Moment hierarchy for the transverse-field Ising antiferromagnet on the line graph of the hyperkagome lattice, J = (1, 1, 1), h = 0.6

Spins 1/2 with Pauli matrices X, Y, Z sit on the infinite line graph of the hyperkagome lattice (a site on each of its bonds, with two sites joined if those bonds meet). Its 3D cell has twelve sites (A1 to A12), and A7(0,0,−1) is A7 shifted by (0,0,−1) cells. Each cell's 36 bonds form three symmetry classes:
class 1, J₁ = 1: A1–A2, A1–A4, A2–A4, A3–A6, A3–A8, A5–A9, A5–A11, A6–A8, A7–A10, A7–A12, A9–A11, A10–A12 (making triangles)
class 2, J₂ = 1: A1–A3, A1–A7(0,0,−1), A2–A8, A2–A11, A3–A7, A4–A5, A4–A12(0,0,−1), A5–A12(0,−1,−1), A6–A9(−1,0,0), A6–A10, A8–A11(−1,0,0), A9–A10(0,−1,−1) (making chains)
class 3, J₃ = 1: A1–A8, A1–A12(0,0,−1), A2–A3, A2–A5, A3–A10, A4–A7(0,0,−1), A4–A11, A5–A10(0,−1,−1), A6–A7, A6–A11(−1,0,0), A8–A9(−1,0,0), A9–A12(0,−1,−1) (making chains)
H = Σ J ZᵢZⱼ − h Σ Xᵢ counts each bond once, with h = 0.6. Bound the ground-state energy per site, e.

Bounds and proved ranges are rounded outwards (lower ends down, upper ends up), and a tiny safety margin can shift even round values. Gaps and percentages come from the printed numbers.

Let z₁, z₂, z₃ be the means of ⟨ZZ⟩ over each class and x that of ⟨X⟩ over the sites. Then e = z₁ + z₂ + z₃ − 0.6 x. Squares give a first bound. Products are symmetrized, so that anticommuting strings cancel, and a string outside H is bounded by ±1.
Call A1 site 0 and A2, A4, A3, A7(0,0,−1), A8, A12(0,0,−1) sites 1 to 6, with T₁ = Z₀Z₁+Z₀Z₂, T₂ = Z₀Z₃+Z₀Z₄, T₃ = Z₀Z₅+Z₀Z₆ and T₄ = X₀. For V = −2.73 − 0.6 T₁ − 0.68 T₂ − 0.68 T₃ + T₄,
  0 ≤ V² = 7.4529 + 3.276 T₁ + 3.7128 T₂ + 3.7128 T₃ − 5.46 T₄ + 0.36 T₁² + 0.816 T₁T₂ + 0.816 T₁T₃ − 1.2 T₁T₄ + 0.4624 T₂² + 0.9248 T₂T₃ − 1.36 T₂T₄ + 0.4624 T₃² − 1.36 T₃T₄ + T₄².
On average T₁ = 2z₁, T₂ = 2z₂, T₃ = 2z₃, T₄ = x, T₁² = 2 + 2z₁, T₁T₂ ≤ 2 + 2z₃, T₁T₃ ≤ 2 + 2z₂, T₁T₄ = 0, T₂² ≤ 4, T₂T₃ ≤ 2 + 2z₁, T₂T₄ = 0, T₃² ≤ 4, T₃T₄ = 0 and T₄² = 1, so 9.1216 z₁ + 9.0576 z₂ + 9.0576 z₃ − 5.46 x ≥ −17.9857.
Multiplying by 0.1096 gives e ≥ −1.97124 + R, with the remainder R = 0.00028 z₁ + 0.00729 z₂ + 0.00729 z₃ − 0.00159 x (rounded away from zero). Since z₁ ≥ −1, z₂ ≥ −1, z₃ ≥ −1 and x ≤ 1, R ≥ −0.01645. So e ≥ −1.9877.

Any state bounds e from above. These repeat a unit along the given cell vectors, perhaps with commuting or disjoint gates on top, so that interval arithmetic can evaluate them on the infinite lattice.
optimized unit | repeated by | e ≤
twelve unentangled spins | (1,0,0) (0,1,0) (0,0,1) | −1.09 + 10⁻⁶
twelve spins with 36 commuting gates exp(−iθSᶻSᶻ), one a bond, in local axes | (1,0,0) (0,1,0) (0,0,1) | −1.0950
one 16-site and one 8-site cluster | (1,1,2) (1,0,0) (0,1,0) | −1.0942
one 16-site and one 8-site cluster joined by five 4-site gates | (1,1,2) (1,0,0) (0,1,0) | −1.0963

The matrix ⟨P†Q⟩ over any list of operators is positive semidefinite in every state. A ground state averaged over symmetries keeps its energy, so entries can be equated under translations and 24 point operations, and many vanish or coincide by spin symmetries and time reversal. Optimizing over the remaining entries, or moments, is a semidefinite program, whose dual certificate is verified in interval arithmetic. The list is centred on A1, with 1 included, and reach is the sum of an operator's sites' distances from the centre, in bonds. For example, with A1, A2, A3, A8 as sites 0 to 3, the matrix's real part includes
P \ Q | Z₀ | Z₁ | Z₂ | Z₃ | iY₀
Z₀ | 1 | z₁ | z₂ | z₃ | x
Z₁ | z₁ | 1 | z₃ | z₂ | 0
Z₂ | z₂ | z₃ | 1 | z₁ | 0
Z₃ | z₃ | z₂ | z₁ | 1 | 0
iY₀ | x | 0 | 0 | 0 | 1

rung | operators added (how many) | moments | e ≥ | relative gap to −1.0963 | uncertified z₁, z₂, z₃, x | seconds
1 | X, Y, Z to reach 1 (21); H's own bond strings to reach 1 (6) | 34 | −1.1838 | 8.0% | −0.01, −0.42, −0.42, 0.56 | <0.1
2 | X, Y, Z to reach 2 (57); H's own bond strings to reach 4 (42) | 338 | −1.1755 | 7.2% | −0.16, −0.34, −0.34, 0.54 | 0.1
3 | other Pauli strings on bonds to reach 2 (104) | 1004 | −1.1385 | 3.8% | −0.11, −0.36, −0.36, 0.52 | 0.7
4 | other Pauli strings on bonds to reach 3 (232); products of spins two steps apart to reach 2 (180) | 4221 | −1.1302 | 3.1% | −0.16, −0.33, −0.33, 0.52 | 18

Starting from rung 3's −1.1385, each group of operators is either dropped or extended by one shell, and the extensions' gains were used to choose rung 4:
operators | e ≥ if dropped | next reach (how many) | moments | e ≥ if extended
X, Y, Z | −1.1604 | 3 (132) | 1682 | −1.1378
H's own bond strings | −1.1396 | 5 (72) | 1400 | −1.1383
other Pauli strings on bonds | −1.1755 | 3 (232) | 2096 | −1.1325
products of spins two steps apart | absent | 2 (180) | 2577 | −1.1338
Dropping other Pauli strings on bonds costs most, 0.037 or 88% of that rung's gap. Of the extensions that were run, that of other Pauli strings on bonds gains most, 0.006 or 14% of that rung's gap.

Rung 4 raises the −1.9877 worked out above to −1.1302, with a separate certificate that isn't printed. So −1.1302 ≤ e ≤ −1.0963, which is 0.0063 to 0.0402 below the unentangled state's −1.09. Diagonalizing 12 sites with periods (1,0,0) (0,1,0) (0,0,1) gives an uncertified −1.1209. Minimizing and maximizing a mean under rung 3 and e ≤ −1.0963 bounds it too.
symmetry-averaged mean | rung 4, uncertified | best trial state | proved range
z₁ | −0.161 | −0.294 | −0.334 to 0.905
z₂ | −0.330 | −0.295 | −0.936 to 0.324
z₃ | −0.330 | −0.296 | not run
x | 0.516 | 0.353 | 0.228 to 0.760
ZZ on A1–A5 (2 steps) | 0.142 | not run | −0.908 to 0.411
ZZ on A1–A9(−1,0,0) (2 steps) | 0.087 | not run | −0.750 to 0.934
ZZ on A1–A9 (3 steps) | −0.064 | not run | −0.949 to 0.946
ZZ on A1–A5(−1,0,0) (3 steps) | −0.032 | not run | not run
ZZ on A1–A3(1,0,0) (4 steps) | 0.120 | not run | not run

At other values of h, rung 3 and a state with commuting gates, its repeating unit and angles chosen afresh for each row, give these bounds, beside the rung's uncertified means:
h | e ≥ | e ≤ | relative gap | z₁ | z₂ | z₃ | x | ZZ on A1–A5
0 | −1.0001 | −0.9999 | 0.020% | −0.19 | −0.40 | −0.41 | 0.00 | 0.19
0.2 | −1.0114 | −1.0100 | 0.14% | 0.01 | −0.50 | −0.50 | 0.12 | −0.01
0.4 | −1.0542 | −1.0409 | 1.3% | −0.04 | −0.44 | −0.44 | 0.31 | 0.03
0.8 | −1.2580 | −1.1772 | 6.9% | −0.13 | −0.30 | −0.30 | 0.66 | 0.10
1 | −1.4003 | −1.3256 | 5.6% | −0.13 | −0.26 | −0.26 | 0.75 | 0.09
1.4 | −1.7225 | −1.6783 | 2.6% | −0.13 | −0.20 | −0.20 | 0.85 | 0.07